When does the well e^(−2r) (1 + e^(−r))² first bind in the s wave? Pointwise and averaged bounds

Take H = −∇² − g v(r) (ħ = 1, mass ½) in the continuum in three dimensions, with v(r) = e^(−2r) (1 + e^(−r))². Bound states with ℓ = 0 appear at g = g₁, g₂, …. Write the radial function at zero energy as f/r, and bound g₁ by iterating from f₀ = 1. Compare the start 1 − e^(−2r), and the case of v multiplied by e^(−r).

Bounds are rounded outwards (lower ones down, upper ones up), and Temple's parameter ρ is rounded down. Errors and gaps come from the printed numbers.

Let h = Gf be the bounded solution of −h″ = v f with h(0) = 0. G has a positive kernel and eigenvalues 1/gⱼ, so g₁ lies between the extremes of f/Gf for any positive f (Collatz–Wielandt). Put fₙ₊₁ = Gfₙ.

v f₀ = e^(−2r) + 2e^(−3r) + e^(−4r)
f₁ = 77/144 − e^(−2r)/4 − 2e^(−3r)/9 − e^(−4r)/16
f₀/f₁ has its minimum 1/(77/144) = 144/77 ≈ 1.8701 at r = ∞, and diverges at r = 0. Indeed f₀ − (144/77)f₁ = z²(36 + 32z + 9z²)/77 ≥ 0, with z = e^(−r).
v f₁ = 77e^(−2r)/144 + 77e^(−3r)/72 + 41e^(−4r)/144 − 13e^(−5r)/18 − 109e^(−6r)/144 − 25e^(−7r)/72 − e^(−8r)/16
f₂ = 7191193/33868800 − 77e^(−2r)/576 − 77e^(−3r)/648 − 41e^(−4r)/2304 + 13e^(−5r)/450 + 109e^(−6r)/5184 + 25e^(−7r)/3528 + e^(−8r)/1024
f₁/f₂ has its minimum (77/144)/(7191193/33868800) = 18110400/7191193 ≈ 2.5184 at r = ∞, and has its maximum, from the slopes, (17/12)/(44393/120960) = 171360/44393 ≈ 3.8601 at r = 0. Indeed f₁ − (18110400/7191193)f₂ = z²(1 − z)(269226756 + 508539428z + 453600917z² + 227583125z³ + 63080325z⁴ + 7640325z⁵)/3106595376 ≥ 0, with z = e^(−r). Then f₃ and f₄ are found in the same way, but not written out.

G is symmetric, so aᵢ₊ⱼ = ∫₀^∞ v fᵢ fⱼ dr depends only on i + j, and each aₖ/aₖ₊₁ is a Rayleigh quotient above g₁.
a₀ = 1/2 + 2/3 + 1/4 = 17/12 ≈ 1.416667
a₁ = 77/288 + 77/216 + 41/576 − 13/90 − 109/864 − 25/504 − 1/128 = 44393/120960 ≈ 0.3670056, a₀/a₁ = 171360/44393 ≈ 3.860068
a₂ ≈ 0.1281648, a₁/a₂ ≈ 2.863545
a₃ ≈ 0.04627295, a₂/a₃ ≈ 2.769756
a₄ ≈ 0.01679999, a₃/a₄ ≈ 2.754344

Temple's inequality needs a number ρ ≤ g₂. Here Tr G = ∫ r v dr = 77/144 ≈ 0.53472, so g₁ ≤ a₁/a₂ ≤ 2.864 gives g₂ ≥ 1/(77/144 − 1/2.864) ≥ 5.38. With ρ = 5.38, g₁ ≥ (ρaₖ₊₁ − aₖ)/(ρaₖ₊₂ − aₖ₊₁) if the numerator is positive, and k = 0 gives about 0.557824/0.322521. The row for fₙ gives the extremes of fₙ₋₁/fₙ, and then Temple's lower and Rayleigh's upper bound from the unrounded moments up to a₂ₙ, each pair with its relative gap.

iterate | least ratio | greatest | gap/g₁ | Temple | Rayleigh | gap/g₁
f₁ | 1.87 | none | open | 1.72 | 2.87 | 42%
f₂ | 2.51 | 3.87 | 49% | 2.738 | 2.7544 | 0.60%
f₃ | 2.697 | 2.87 | 6.3% | 2.75034 | 2.75093 | 0.021%
f₄ | 2.739 | 2.770 | 1.1% | 2.750768 | 2.7507911 | 0.00084%

A validated node count gives 2.75078572 < g₁ < 2.75078573, and g₂ ≈ 13.86. Measured from the middle of that interval, the last step divided the least ratio's error by 4.6 and Rayleigh's by 27. Knowing g₂ ≥ 13.8 would raise Temple's bound at f₂ to 2.75050, and cut its error from 0.46% to 0.010%.

Starting instead from f₀ = 1 − e^(−2r):
v f₀ = e^(−2r) + 2e^(−3r) − 2e^(−5r) − e^(−6r)
f₁ = 82/225 − e^(−2r)/4 − 2e^(−3r)/9 + 2e^(−5r)/25 + e^(−6r)/36
f₀/f₁ has an interior minimum just above 2.699 at r ≈ 0.89, and has its maximum, from the slopes, 2/(3/5) = 10/3 ≈ 3.3333 at r = 0.
v f₁ = 82e^(−2r)/225 + 164e^(−3r)/225 + 103e^(−4r)/900 − 13e^(−5r)/18 − 25e^(−6r)/36 − 32e^(−7r)/225 + 169e^(−8r)/900 + 61e^(−9r)/450 + e^(−10r)/36
f₂ = 30418373/228614400 − 41e^(−2r)/450 − 164e^(−3r)/2025 − 103e^(−4r)/14400 + 13e^(−5r)/450 + 25e^(−6r)/1296 + 32e^(−7r)/11025 − 169e^(−8r)/57600 − 61e^(−9r)/36450 − e^(−10r)/3600
f₁/f₂ has an interior minimum just above 2.739 at r ≈ 2.2, and has its maximum, from the slopes, (3/5)/(19469/90720) = 54432/19469 ≈ 2.7958 at r = 0.
a₀ = 1/2 + 2/3 − 1/4 − 4/5 − 1/6 + 2/7 + 1/8 = 101/280 ≈ 0.3607143
a₁ = 1634209/12474000 ≈ 0.1310092, a₀/a₁ = 4499550/1634209 ≈ 2.753350
a₂ ≈ 0.04761926, a₁/a₂ ≈ 2.751181
So a₁/a₂ gives g₁ ≤ 2.75119, an error of 0.015% instead of 4.3%, and f₁/f₂ lies between 2.739 and 2.796, a gap of 2.1% instead of 49%.

For v multiplied by e^(−r), from f₀ = 1:
v f₀ = e^(−3r) + 2e^(−4r) + e^(−5r)
f₁ = 497/1800 − e^(−3r)/9 − e^(−4r)/8 − e^(−5r)/25
f₀/f₁ has its minimum 1/(497/1800) = 1800/497 ≈ 3.6217 at r = ∞, and diverges at r = 0. Indeed f₀ − (1800/497)f₁ = z³(200 + 225z + 72z²)/497 ≥ 0, with z = e^(−r).
v f₁ = 497e^(−3r)/1800 + 497e^(−4r)/900 + 497e^(−5r)/1800 − e^(−6r)/9 − 25e^(−7r)/72 − 361e^(−8r)/900 − 41e^(−9r)/200 − e^(−10r)/25
f₂ = 36112523/635040000 − 497e^(−3r)/16200 − 497e^(−4r)/14400 − 497e^(−5r)/45000 + e^(−6r)/324 + 25e^(−7r)/3528 + 361e^(−8r)/57600 + 41e^(−9r)/16200 + e^(−10r)/2500
f₁/f₂ has its minimum (497/1800)/(36112523/635040000) ≈ 4.8554 at r = ∞, and has its maximum, from the slopes, (31/30)/(106049/756000) = 781200/106049 ≈ 7.3664 at r = 0. Indeed f₁ − (175341600/36112523)f₂ = z³(1 − z)(2460248200 + 5228027425z + 6113716777z² + 5139596777z³ + 2903096777z⁴ + 925024352z⁵ + 126245952z⁶)/65002541400 ≥ 0, with z = e^(−r).
a₀ = 1/3 + 1/2 + 1/5 = 31/30 ≈ 1.033333
a₁ = 497/5400 + 497/3600 + 497/9000 − 1/54 − 25/504 − 361/7200 − 41/1800 − 1/250 = 106049/756000 ≈ 0.1402765, a₀/a₁ = 781200/106049 ≈ 7.366406
a₂ ≈ 0.025535758, a₁/a₂ ≈ 5.493334
a₃ ≈ 0.0048000545, a₂/a₃ ≈ 5.319889
a₄ ≈ 0.00090705451, a₃/a₄ ≈ 5.291914
Tr G = 497/1800 ≈ 0.27611 and g₁ ≤ a₁/a₂ ≤ 5.494 allow ρ = 10.6. Temple's quotient at f₂ is about 0.0253448/0.00481472, so the moments give 5.264 ≤ g₁ ≤ 5.2920, while f₁/f₂ lies between 4.85 and 7.37. These gaps are 0.53% and 48% of the node count's g₁ ≈ 5.286.